Do 5dπ and 5gγ cross in NaHe¹²⁺?

An electron in ℝ³ has H = −½Δ − 11/r_A − 2/r_B in atomic units, with A and B fixed R apart. In ξ = (r_A+r_B)/R and η = (r_B−r_A)/R, the level 5dπ has axial angular momentum m = 1, 2 nodes in ξ and one node in η, and 5gγ has m = 4, no node in ξ and no node in η (the names are those of the united atom). Are their energies E(R) ever equal?

Bounds are rounded outwards (lower ones down, upper ones up). The column "apart by at least" and the percentage come from the printed bounds.

5dπ starts from charge 13's 5d as −169/50 − 0.2833R². 4pπ and 5dπ never cross, so at large R they end at −121/32 (n = 4 on A) and −121/50 (n = 5 on A), 5dπ with parabolic numbers n₁ = 2, n₂ = 1. There it is about −121/50 − 2/R + 15/(11R²).
5gγ starts from charge 13's 5g as −169/50 + 0.1202R². At large R, 5gγ becomes A's n = 5 parabolic state with n₁ = 0, n₂ = 0, at −121/50. There it is about −121/50 − 2/R.
These series put 5dπ lower at small R and 5gγ lower at large R.

With E = −2p²/R², 2r_Ar_B(H−E) is the sum of X = −∂(ξ²−1)∂ + m²/(ξ²−1) + p²(ξ²−1) − 13Rξ on ξ > 1 and Y = −∂(1−η²)∂ + m²/(1−η²) + p²(1−η²) − 9Rη on |η| < 1. 5dπ pairs X's third eigenvalue α with Y's second β, and 5gγ the lowest with the lowest. As α + β grows with p and vanishes at the level, a level is above a trial energy exactly when its α + β > 0 there. On Laguerre and Legendre series, X and Y are diagonal plus a sum of squares. Dropping the squares beyond a cut gives exact floors under α and β, and zeroing the coefficients beyond it gives ceilings.
At R = 0.7 and p = 0.905, 5dπ has α ≤ −6.74 and β ≤ 6.71, so α + β ≤ −0.03; 5gγ has α ≥ −20.27 and β ≥ 20.37, so α + β ≥ 0.1. So 5dπ < −2(0.905/0.7)² < 5gγ.
At R = 1.2 and p = 1.525, 5dπ has α ≥ −7.38 and β ≥ 7.44, so α + β ≥ 0.06; 5gγ has α ≤ −21.16 and β ≤ 21.02, so α + β ≤ −0.14. So 5gγ < −2(1.525/1.2)² < 5dπ.
Hence they cross between 0.7 and 1.2. At 1.2, cuts at N Laguerre and L Legendre terms give:
N | L | 5gγ | 5dπ | apart by at least | time
4 | 3 | [−3.29, −3.24] | [−3.65, −3.08] | overlap | 10 ms
4 | 5 | [−3.248, −3.247] | [−3.241, −3.207] | 0.006 | 10 ms
5 | 7 | [−3.2473, −3.2472] | [−3.2201, −3.2199] | 0.0271 | 10 ms

Bisecting [0.7, 1.2], with cuts that enclose each level to 1/30 of their difference before rounding:
R | 5dπ | 5gγ | lower | N, L (each the larger of the two levels')
1 | [−3.2735, −3.2732] | [−3.2812, −3.2811] | 5gγ | 5, 7
0.8 | [−3.327, −3.326] | [−3.313, −3.312] | 5dπ | 5, 6
0.9 | [−3.3004, −3.3003] | [−3.2974, −3.2973] | 5dπ | 6, 7
0.95 | [−3.2870, −3.2869] | [−3.2894, −3.2893] | 5gγ | 6, 7
0.92 | [−3.29501, −3.29499] | [−3.29415, −3.29414] | 5dπ | 6, 7
0.94 | [−3.2897, −3.2896] | [−3.2910, −3.2909] | 5gγ | 6, 7
0.93 | [−3.29232, −3.29230] | [−3.29256, −3.29254] | 5gγ | 7, 7
0.925 | [−3.29366, −3.29365] | [−3.29336, −3.29334] | 5dπ | 7, 7
0.928 | [−3.292848, −3.292847] | [−3.292867, −3.292866] | 5gγ | 8, 8
A crossing lies in [0.925, 0.928], a range of 0.32%. The product RE falls as R grows, by the virial theorem, so the energy there is between 0.928×(−3.2929)/0.925 ≥ −3.304 and 0.925×(−3.2936)/0.928 ≤ −3.282, using long cuts for 5dπ's floor at 0.928 and its ceiling at 0.925.

There, uncertified, 5dπ has kinetic energy 3.04, ⟨ξ⟩ = 2.99 and ⟨η⟩ = 0.07 in its eigenfunctions of X and Y, and 5gγ has 3.14, 4.12 and 0.15, so the slopes differ by 0.10/0.925 ≈ 0.11.

Since RE falls, on a stretch [x, y] the difference 5dπ − 5gγ is at least (y × 5dπ's floor at y − x × 5gγ's ceiling at x)/y:
on [2.453, 2.5], (2.453×3.038 − 2.5×2.968)/2.5 ≥ 0.0128;
on [2.406, 2.453], (2.406×3.045 − 2.453×2.975)/2.453 ≥ 0.0116;
on [2.36, 2.406], (2.36×3.052 − 2.406×2.982)/2.406 ≥ 0.0116;
on [2.315, 2.36], (2.315×3.059 − 2.36×2.988)/2.36 ≥ 0.0126;
on [2.271, 2.315], (2.271×3.065 − 2.315×2.995)/2.315 ≥ 0.0117;
on [2.228, 2.271], (2.228×3.072 − 2.271×3.002)/2.271 ≥ 0.0118;
on [2.186, 2.228], (2.186×3.079 − 2.228×3.008)/2.228 ≥ 0.0129;
on [1.2, 1.2057], (1.2×3.247 − 1.2057×3.219)/1.2057 ≥ 0.0126.
With 45 more such stretches, not shown, that excludes a crossing from 1.2 to 2.5.